Quenched free energy of a disordered Ising chain in a field

Ising spins ± sit on an infinite chain. A step adds a spin, with weight x if it equals the last one, times u if it is + or v if it is −. Steps are independently of type A with (x, u) = (6, 4), B with (x, u) = (2, 3) or C with (x, u) = (1, 2), with probabilities 1/2, 1/4 and 1/4, and v = 1 throughout. Bound γ = lim ⟨ln Z⟩/N = −βf per step.

Bounds are rounded outwards (lower ones down, upper ones up), as are the least and greatest ratios below. Gaps come from the printed numbers.

The state is the last spin, + or −. From the old state (row) to the new (column), the transfer matrices are A = [24 1; 4 6], B = [6 1; 3 2] and C = [2 1; 2 1].

By Jensen, averaging Z itself bounds γ from above: (1/2)A + (1/4)B + (1/4)C = [56 4; 13 15]/4 has the characteristic polynomial 4λ² − 71λ + 197 and top eigenvalue (71 + √1889)/8 ≈ 14.3078, so γ ≤ 2.6609. Multiplying each type's matrix by some c > 0 only adds ⟨ln c⟩ to γ, but can improve this annealed bound (Morita). Annealing shifts the types' frequencies to 0.844, 0.113 and 0.043, and c = (1, 3, 8) counters that. It gives [82 13; 33 26]/4, with eigenvalue (54 + √1213)/4 ≈ 22.2070, and subtracting (1/4) ln 3 + (1/4) ln 8 leaves γ ≤ 2.3059. Such weights on runs of 2 and 3 steps give 2.303131 and 2.3031028. From below, ln Z is convex in the entries' logarithms, so each entry may be replaced by its geometric mean: [9.118 1; 3.130 2.913] has eigenvalue 9.5870, and γ ≥ 2.2604.

End the product of matrices with the column e = (2, 1), which doesn't change γ. A step M after the k steps W multiplies Z by a weighted mean of the ratios of WMe's components to We's, whatever came earlier. So the mean logarithms of the least and greatest ratio bound γ.
k = 0: Ae = (49, 14): 14 to 49/2; Be = (13, 8): 13/2 to 8; Ce = (5, 5): 5/2 to 5. So (1/2) ln 14 + (1/4) ln(13/2) + (1/4) ln(5/2) ≤ γ ≤ (1/2) ln(49/2) + (1/4) ln 8 + (1/4) ln 5, or 2.016 ≤ γ ≤ 2.522.
k = 1: AAe = (1190, 280): 20 to 170/7; ABe = (320, 100): 320/49 to 50/7; ACe = (125, 50): 125/49 to 25/7; BAe = (308, 175): 175/8 to 308/13; BBe = (86, 55): 86/13 to 55/8; BCe = (35, 25): 35/13 to 25/8; CAe = (112, 112): 112/5; CBe = (34, 34): 34/5; CCe = (15, 15): 3. So 2.243 ≤ γ ≤ 2.367.
k = 2: AAAe = (28840, 6440): 23 to 412/17; AABe = (7780, 1880): 778/119 to 47/7; AACe = (3050, 800): 305/119 to 20/7; ABAe = (7567, 2282): 1141/50 to 23.647; ABBe = (2119, 674): 6.621 to 337/50; ABCe = (865, 290): 173/64 to 29/10; ACAe = (2800, 1120): 112/5; ACBe = (850, 340): 34/5; ACCe = (375, 150): 3; BAAe = (7420, 4130): 118/5 to 265/11; BABe = (2020, 1160): 505/77 to 232/35; BACe = (800, 475): 200/77 to 19/7; BBAe = (2023, 1274): 1274/55 to 2023/86; BBBe = (571, 368): 571/86 to 368/55; BBCe = (235, 155): 235/86 to 31/11; BCAe = (784, 560): 112/5; BCBe = (238, 170): 34/5; BCCe = (105, 75): 3; CAAe = (2660, 2660): 95/4; CABe = (740, 740): 185/28; CACe = (300, 300): 75/28; CBAe = (791, 791): 791/34; CBBe = (227, 227): 227/34; CBCe = (95, 95): 95/34; CCAe = (336, 336): 112/5; CCBe = (102, 102): 34/5; CCCe = (45, 45): 3. The unrounded ratios give 2.292 ≤ γ ≤ 2.317.

Gaps are relative to the plain annealed bound's excess over the last row's midpoint, 0.358.
k | sequences | γ ≥ | γ ≤ | gap | time
2 | 27 | 2.292 | 2.317 | 7.0% | <0.01 s
3 | 81 | 2.3012 | 2.3056 | 1.2% | <0.01 s
4 | 243 | 2.30277 | 2.30353 | 0.21% | <0.01 s
5 | 729 | 2.30304 | 2.30318 | 0.039% | <0.01 s
6 | 2,187 | 2.303091 | 2.303115 | 0.0067% | 0.01 s
7 | 6,561 | 2.3030997 | 2.3031038 | 0.0011% | 0.04 s
8 | 19,683 | 2.30310120 | 2.30310189 | 0.00019% | 0.1 s

The periodic chain ABCA = [8996 1384; 3016 464] grows at 2.2887 per step, below γ. Long pure stretches, with eigenvalues 15 + √85, 4 + √7 and 3, give 2.3417, above γ.